Order of two Bloch levels at Γ in a hexagonal lattice with space group P622

A particle in the infinite continuum has H = −∇² + V, with

V = 0.5 C₁ − 0.6 C₂ + 0.1 C₃
C₁ = cos x + cos y + cos(x − y)
C₂ = cos z
C₃ = [cos(3x − 2y) − cos(3x − y) − cos(2x − 3y) + cos(2x + y) + cos(x − 3y) − cos(x + 2y)] sin z

The coordinates are the phases bᵢ·r of the cell's reciprocal basis, so ∇² = ∂x² + ∂x∂y + ∂y² + 1.5∂z², with energies in units of ħ²b₁²/2m. Reciprocal vectors G = (h, j, l) have integer entries, and |G|² = h² + hj + j² + 1.5l².

At Bloch vector k = (0, 0, 0), sector A is even under (x, y, z) → (−y, −x, −z), and odd under (−x, −x + y, −z). Sector B is even under (y, x, −z), and odd under (−y, −x, −z). Bound their lowest levels, E_A and E_B, and Δ = E_B − E_A.

Bounds are rounded outwards (lower ones down, upper ones up), and each term in a sum's upper bound is rounded up. Percentages, and bounds on Δ for this V, come from the printed numbers.

Term by term V ≥ −(0.5×3 + 0.6×1 + 0.1×6) = −2.7, and subdividing the cell proves V ≥ v = −1.36.

Sector A has symmetrized waves of kinetic energy 1, 2.5, 4, …, of which seven are needed.

function | kinetic energy t | mean square
f₁ = sin x − sin y − sin(x − y) | 1 | 3/2
f₂ = [sin x − sin y − sin(x − y)] cos z | 2.5 | 3/4
f₃ = sin 2x − sin 2y − sin(2x − 2y) | 4 | 3/2
f₄ = [sin(2x − y) − sin(x − 2y) − sin(x + y)] sin z | 4.5 | 3/4
f₅ = [sin(3x − 2y) + sin(3x − y) − sin(2x − 3y) − sin(2x + y) − sin(x − 3y) − sin(x + 2y)] sin z | 8.5 | 3/2
f₆ = [sin(4x − 2y) − sin(2x − 4y) − sin(2x + 2y)] sin z | 13.5 | 3/4
f₇ = [sin(4x − 3y) + sin(4x − y) − sin(3x − 4y) − sin(3x + y) − sin(x − 4y) − sin(x + 3y)] sin z | 14.5 | 3/2

C₁f₁ = −f₁ + (1/2) f₃
C₂f₁ = f₂
C₃f₁ = f₄ − (1/2) f₅ + f₆ − (1/2) f₇
Vf₁ = −0.5 f₁ − 0.6 f₂ + 0.25 f₃ + 0.1 f₄ − 0.05 f₅ + 0.1 f₆ − 0.05 f₇

So f₁ has energy θ = 1 − 0.5 = 0.5, and squared couplings (after normalization) w₂ = 0.6²/2 = 0.18, w₃ = 0.25² = 0.0625, w₄ = 0.1²/2 = 0.005, w₅ = 0.05² = 0.0025, w₆ = 0.1²/2 = 0.005 and w₇ = 0.05² = 0.0025. W = V − v is nonnegative with mean 0.86 in f₁, so Cauchy–Schwarz gives W ≥ |Wf₁⟩⟨Wf₁|/⟨f₁, Wf₁⟩ (Aronszajn). This rank-one term lifts the lowest level of −∇² + v from −0.36 to at least E, for any E between that and the next level, 1.14, at which Σ w/(t + v − E) ≤ 0.86²/(E + 0.36) − 0.86. At E = 0.3 the left side is 0.18/0.84 + 0.0625/2.34 + 0.005/2.84 + 0.0025/6.84 + 0.005/11.84 + 0.0025/12.84 ≤ 0.215 + 0.027 + 0.002 + 0.001 + 0.001 + 0.001 = 0.247 and the right is at least 0.26, so E_A ≥ 0.3. V averages −0.5 in f₂, so f₁ + u f₂ has energy (0.5 − 0.6 u + u²)/(1 + 0.5 u²), and u = 0.37 gives E_A ≤ 0.39.

Sector B starts at t = 1, 2.5, 2.5, …, of which 15 are needed.

function | t | mean square
g₁ = sin x + sin y | 1 | 1
g₂ = sin x cos z + sin y cos z | 2.5 | 1/2
g₃ = sin(2x − y) − sin(x − 2y) | 3 | 1
g₄ = sin(x + y) | 3 | 1/2
g₅ = sin 2x + sin 2y | 4 | 1
g₆ = sin(2x − y) sin z + sin(x − 2y) sin z | 4.5 | 1/2
g₇ = sin 2x sin z − sin 2y sin z | 5.5 | 1/2
g₈ = sin(2x − 2y) sin z | 5.5 | 1/4
g₉ = sin(3x − y) sin z + sin(x − 3y) sin z | 8.5 | 1/2
g₁₀ = sin(3x − 2y) sin z + sin(2x − 3y) sin z | 8.5 | 1/2
g₁₁ = sin 3x sin z − sin 3y sin z | 10.5 | 1/2
g₁₂ = sin(3x − 3y) sin z | 10.5 | 1/4
g₁₃ = sin(4x − 2y) sin z + sin(2x − 4y) sin z | 13.5 | 1/2
g₁₄ = sin(4x − y) sin z + sin(x − 4y) sin z | 14.5 | 1/2
g₁₅ = sin(3x + y) sin z − sin(x + 3y) sin z | 14.5 | 1/2

C₁g₁ = (1/2) g₁ + (1/2) g₃ + g₄ + (1/2) g₅
C₂g₁ = g₂
C₃g₁ = (1/2) g₆ − (1/2) g₇ − g₈ + (1/2) g₉ + (1/2) g₁₀ − (1/2) g₁₁ − g₁₂ + (1/2) g₁₃ − (1/2) g₁₄ + (1/2) g₁₅
Vg₁ = 0.25 g₁ − 0.6 g₂ + 0.25 g₃ + 0.5 g₄ + 0.25 g₅ + 0.05 g₆ − 0.05 g₇ − 0.1 g₈ + 0.05 g₉ + 0.05 g₁₀ − 0.05 g₁₁ − 0.1 g₁₂ + 0.05 g₁₃ − 0.05 g₁₄ + 0.05 g₁₅

Here θ = 1 + 0.25 = 1.25, and w₂ = 0.6²/2 = 0.18, w₃ = 0.25² = 0.0625, w₄ = 0.5²/2 = 0.125, w₅ = 0.25² = 0.0625, w₆ = 0.05²/2 = 0.00125, w₇ = 0.05²/2 = 0.00125, w₈ = 0.1²/4 = 0.0025, w₉ = 0.05²/2 = 0.00125, w₁₀ = 0.05²/2 = 0.00125, w₁₁ = 0.05²/2 = 0.00125, w₁₂ = 0.1²/4 = 0.0025, w₁₃ = 0.05²/2 = 0.00125, w₁₄ = 0.05²/2 = 0.00125 and w₁₅ = 0.05²/2 = 0.00125. Now W has mean 1.61, and E = 0.75 lies between −0.36 and 1.14. The sum is 0.18/0.39 + 0.1875/0.89 + 0.0625/1.89 + 0.00125/2.39 + 0.00375/3.39 + 0.0025/6.39 + 0.00375/8.39 + 0.00125/11.39 + 0.0025/12.39 ≤ 0.462 + 0.211 + 0.034 + 0.001 + 0.002 + 0.001 + 0.001 + 0.001 + 0.001 = 0.714, against 1.61²/1.11 − 1.61 ≥ 0.725, so E_B ≥ 0.75. V averages 0.25 in g₂, so g₁ + u g₂ has energy (1.25 − 0.6 u + 1.375 u²)/(1 + 0.5 u²), and u = 0.37 gives E_B ≤ 1.14.

So far 0.36 ≤ Δ ≤ 0.84, which already puts A lower. Now let P project on a sector's n functions of least kinetic energy, listed above or not. Ritz's upper bound ignores the rest. Schur's lower bound keeps the couplings to them, but lowers V to −1.36 among them. Aronszajn's lowers W = V + 1.36 ≥ 0 to WP(PWP)⁻¹PW, and also bounds the second level, which Temple's inequality needs.

sector | n | Ritz (upper) | Schur | Aronszajn | Temple | (upper − best lower)/splitting | time
A | 1 | 0.50 | 0.26 | 0.30 | 0.23 | 30% | 4 ms
A | 3 | 0.3722 | 0.3662 | 0.3666 | 0.3554 | 0.85% | 5 ms
A | 7 | 0.3686 | 0.3674 | 0.3674 | 0.3624 | 0.18% | 5 ms
A | 16 | 0.36814 | 0.36755 | 0.36756 | 0.36405 | 0.088% | 6 ms
A | 38 | 0.36760087 | 0.36760068 | 0.36760069 | 0.36759827 | 2.7×10⁻⁵% | 9 ms
B | 1 | 1.25 | 0.65 | 0.75 | no bound | 76% | 4 ms
B | 4 | 1.14 | 0.86 | 0.90 | 0.59 | 37% | 5 ms
B | 10 | 1.0298 | 1.0222 | 1.0225 | 0.9910 | 1.1% | 5 ms
B | 25 | 1.02491 | 1.02392 | 1.02393 | 1.01485 | 0.15% | 8 ms
B | 58 | 1.024078 | 1.024039 | 1.024039 | 1.023458 | 0.0059% | 21 ms
B | 132 | 1.02404240 | 1.02404225 | 1.02404225 | 1.02403839 | 2.3×10⁻⁵% | 71 ms

Hence 0.65644138 ≤ Δ ≤ 0.65644171, and A is lower. Among all the levels at this k (uncertified), E_A is band 2 and E_B is shared by bands 5 and 6.

First-order perturbation theory gives Δ = 0.75. Second order gives 0.5 − 0.18/1.5 − 0.0625/3 − 0.005/3.5 − 0.0025/7.5 − 0.005/12.5 − 0.0025/13.5 ≈ 0.356820 for A, which is provably too low, by about 1.6% of |Δ|. For B it gives 1.25 − 0.18/1.5 − 0.1875/2 − 0.0625/3 − 0.00125/3.5 − 0.00375/4.5 − 0.0025/7.5 − 0.00375/9.5 − 0.00125/12.5 − 0.0025/13.5 ≈ 1.013213, which is provably too low, by about 1.6% of |Δ|.

By Hellmann–Feynman, ⟨C⟩ is a level's slope in that term's amplitude. The means in the converged states are uncertified, and the last column is proved.

term | mean in f₁ | in state A | in g₁ | in state B | Δ without the term
C₁ | −1 | −1.07 | 1/2 | 0.07 | [0.000125, 0.000126]
C₂ | 0 | 0.35 | 0 | 0.35 | [0.656, 0.657]
C₃ | 0 | −0.04 | 0 | −0.06 | [0.657, 0.658]